Rotating before bounding: four Pauli strings on three qubits

Each site has a spin ½ with Pauli matrices X, Y, Z, and a string is a product of these. Enclose the lowest eigenvalue E₀ of
  (a) H = −X₁Z₃ − Y₂X₃ + 2Z₂Z₃ − Z₁Y₂Y₃
  (b) H = −X₁Z₃ + 3Y₂X₃ − Z₂Z₃ + 2Z₁Y₂Y₃
  (c) H = X₁Z₃ − 2Y₂X₃ − 2Z₂Z₃ − 2Z₁Y₂Y₃
  (d) H = −2X₁Z₃ + 3Y₂X₃ − 2Z₂Z₃ + 2Z₁Y₂Y₃

Bounds, including intermediate ones, are rounded outwards (lower ones down, upper ones up). Percentages come from the rounded numbers as printed.

(a) A sum Σ aP of mutually anticommuting strings squares to Σ a², so it is at least −√(Σ a²). Splitting the terms into such groups,
  −Y₂X₃ − X₁Z₃ ≥ −√(1 + 1) = −√2
  2Z₂Z₃ − Z₁Y₂Y₃ ≥ −3 (term by term)
and E₀ ≥ −3 − √2 ≥ −4.4143.

A unitary U = exp(iθG/2) keeps the spectrum but changes this bound, so G and θ can be chosen to improve it. A string P that anticommutes with G becomes U†PU = cP + i·sPG, where c = cos θ and s = sin θ. G = Z₁Z₃ with c = 0.6, s = 0.8 sends
  −X₁Z₃ → −0.6X₁Z₃ − 0.8Y₁, −Y₂X₃ → −0.6Y₂X₃ − 0.8Z₁Y₂Y₃, −Z₁Y₂Y₃ → −0.6Z₁Y₂Y₃ + 0.8Y₂X₃
and gives H′ = −0.6X₁Z₃ − 0.8Y₁ + 0.2Y₂X₃ − 1.4Z₁Y₂Y₃ + 2Z₂Z₃.

Grouping again,
  −0.8Y₁ − 1.4Z₁Y₂Y₃ ≥ −1.613
  0.2Y₂X₃ − 0.6X₁Z₃ ≥ −0.633
  2Z₂Z₃ ≥ −2
so E₀ ≥ −4.246.

For an upper bound, use the original H and take the state (unnormalized, with Z = 1 on ↑):
  (6 − 3i)|↑↑↓⟩ + 7|↑↓↑⟩ − 7|↓↑↓⟩ + (6 − 3i)|↓↓↑⟩ on sites 1, 2 and 3, with ⟨X₁Z₃⟩ = ⟨Z₁Y₂Y₃⟩ = 42/47, ⟨Y₂X₃⟩ = 21/47, ⟨Z₂Z₃⟩ = −1
This gives ⟨H⟩ = −42/47 − 21/47 + 2·(−1) − 42/47 = −199/47 ≤ −4.2340.

Hence −4.246 ≤ E₀ ≤ −4.2340, a gap of 0.28% of the trial energy's depth below the spectrum's mean (at 0). Numerically (uncertified) E₀ ≈ −4.2361, so the lower bound has 83% of the slack.

(b) Grouping the terms,
  3Y₂X₃ + 2Z₁Y₂Y₃ ≥ −√(9 + 4) = −√13
  −X₁Z₃ − Z₂Z₃ ≥ −2 (term by term)
and E₀ ≥ −2 − √13 ≥ −5.6056.

G = X₁Y₂Y₃ with c = 0.96, s = −0.28 sends
  −X₁Z₃ → −0.96X₁Z₃ + 0.28Y₂X₃, 3Y₂X₃ → 2.88Y₂X₃ + 0.84X₁Z₃, 2Z₁Y₂Y₃ → 1.92Z₁Y₂Y₃ + 0.56Y₁
and gives H′ = −0.12X₁Z₃ + 3.16Y₂X₃ − Z₂Z₃ + 1.92Z₁Y₂Y₃ + 0.56Y₁.

Grouping again,
  0.56Y₁ − 0.12X₁Z₃ ≥ −0.573
  3.16Y₂X₃ + 1.92Z₁Y₂Y₃ ≥ −3.698
  −Z₂Z₃ ≥ −1
so E₀ ≥ −5.271.

For an upper bound, use the original H and take the state:
  3|↑↑↑⟩ + (2 − 2i)|↑↓↓⟩ + (2 − 2i)|↓↑↑⟩ − 3|↓↓↓⟩ on sites 1, 2 and 3, with ⟨X₁Z₃⟩ = 12/17, ⟨Y₂X₃⟩ = ⟨Z₁Y₂Y₃⟩ = −12/17, ⟨Z₂Z₃⟩ = 1
This gives ⟨H⟩ = −12/17 + 3·(−12/17) − 1 + 2·(−12/17) = −89/17 ≤ −5.2352.

Hence −5.271 ≤ E₀ ≤ −5.2352, a gap of 0.68% of the trial energy's depth below the spectrum's mean (at 0). Numerically E₀ ≈ −5.2426, so the lower bound has 79% of the slack.

(c) Grouping the terms,
  −2Y₂X₃ − 2Z₁Y₂Y₃ ≥ −√(4 + 4) = −2√2
  X₁Z₃ − 2Z₂Z₃ ≥ −3 (term by term)
and E₀ ≥ −3 − 2√2 ≥ −5.8285.

G = X₁Y₂Y₃ with c = 0.96, s = −0.28 sends
  X₁Z₃ → 0.96X₁Z₃ − 0.28Y₂X₃, −2Y₂X₃ → −1.92Y₂X₃ − 0.56X₁Z₃, −2Z₁Y₂Y₃ → −1.92Z₁Y₂Y₃ − 0.56Y₁
and gives H′ = 0.4X₁Z₃ − 2.2Y₂X₃ − 2Z₂Z₃ − 1.92Z₁Y₂Y₃ − 0.56Y₁.

Grouping again,
  −0.56Y₁ + 0.4X₁Z₃ ≥ −0.689
  −2.2Y₂X₃ − 1.92Z₁Y₂Y₃ ≥ −2.92
  −2Z₂Z₃ ≥ −2
so E₀ ≥ −5.609.

For an upper bound, use the original H and take the state:
  5|↑↑↑⟩ + (−4 + 3i)|↑↓↓⟩ + (−4 + 3i)|↓↑↑⟩ − 5|↓↓↓⟩ on sites 1, 2 and 3, with ⟨X₁Z₃⟩ = −4/5, ⟨Y₂X₃⟩ = 3/5, ⟨Z₂Z₃⟩ = 1, ⟨Z₁Y₂Y₃⟩ = 4/5
This gives ⟨H⟩ = −4/5 − 2·(3/5) − 2 − 2·(4/5) = −28/5 = −5.6.

Hence −5.609 ≤ E₀ ≤ −5.6, a gap of 0.16% of the trial energy's depth below the spectrum's mean (at 0). Numerically E₀ ≈ −5.60555, so the upper bound has 62% of the slack.

(d) Grouping the terms,
  3Y₂X₃ − 2X₁Z₃ ≥ −√(9 + 4) = −√13
  −2Z₂Z₃ + 2Z₁Y₂Y₃ ≥ −4 (term by term)
and E₀ ≥ −4 − √13 ≥ −7.6056.

G = Z₁Z₃ with c = 0.6, s = 0.8 sends
  −2X₁Z₃ → −1.2X₁Z₃ − 1.6Y₁, 3Y₂X₃ → 1.8Y₂X₃ + 2.4Z₁Y₂Y₃, 2Z₁Y₂Y₃ → 1.2Z₁Y₂Y₃ − 1.6Y₂X₃
and gives H′ = −1.2X₁Z₃ − 1.6Y₁ + 0.2Y₂X₃ + 3.6Z₁Y₂Y₃ − 2Z₂Z₃.

Grouping again,
  −1.6Y₁ + 3.6Z₁Y₂Y₃ ≥ −3.94
  0.2Y₂X₃ − 1.2X₁Z₃ ≥ −1.217
  −2Z₂Z₃ ≥ −2
so E₀ ≥ −7.157.

For an upper bound, use the original H and take the state:
  5|↑↑↑⟩ + (4 − 3i)|↑↓↓⟩ + (4 − 3i)|↓↑↑⟩ − 5|↓↓↓⟩ on sites 1, 2 and 3, with ⟨X₁Z₃⟩ = 4/5, ⟨Y₂X₃⟩ = −3/5, ⟨Z₂Z₃⟩ = 1, ⟨Z₁Y₂Y₃⟩ = −4/5
This gives ⟨H⟩ = −2·(4/5) + 3·(−3/5) − 2 + 2·(−4/5) = −7.

Hence −7.157 ≤ E₀ ≤ −7, a gap of 2.2% of the trial energy's depth below the spectrum's mean (at 0). Numerically E₀ ≈ −7.0000, so the lower bound has all of the slack.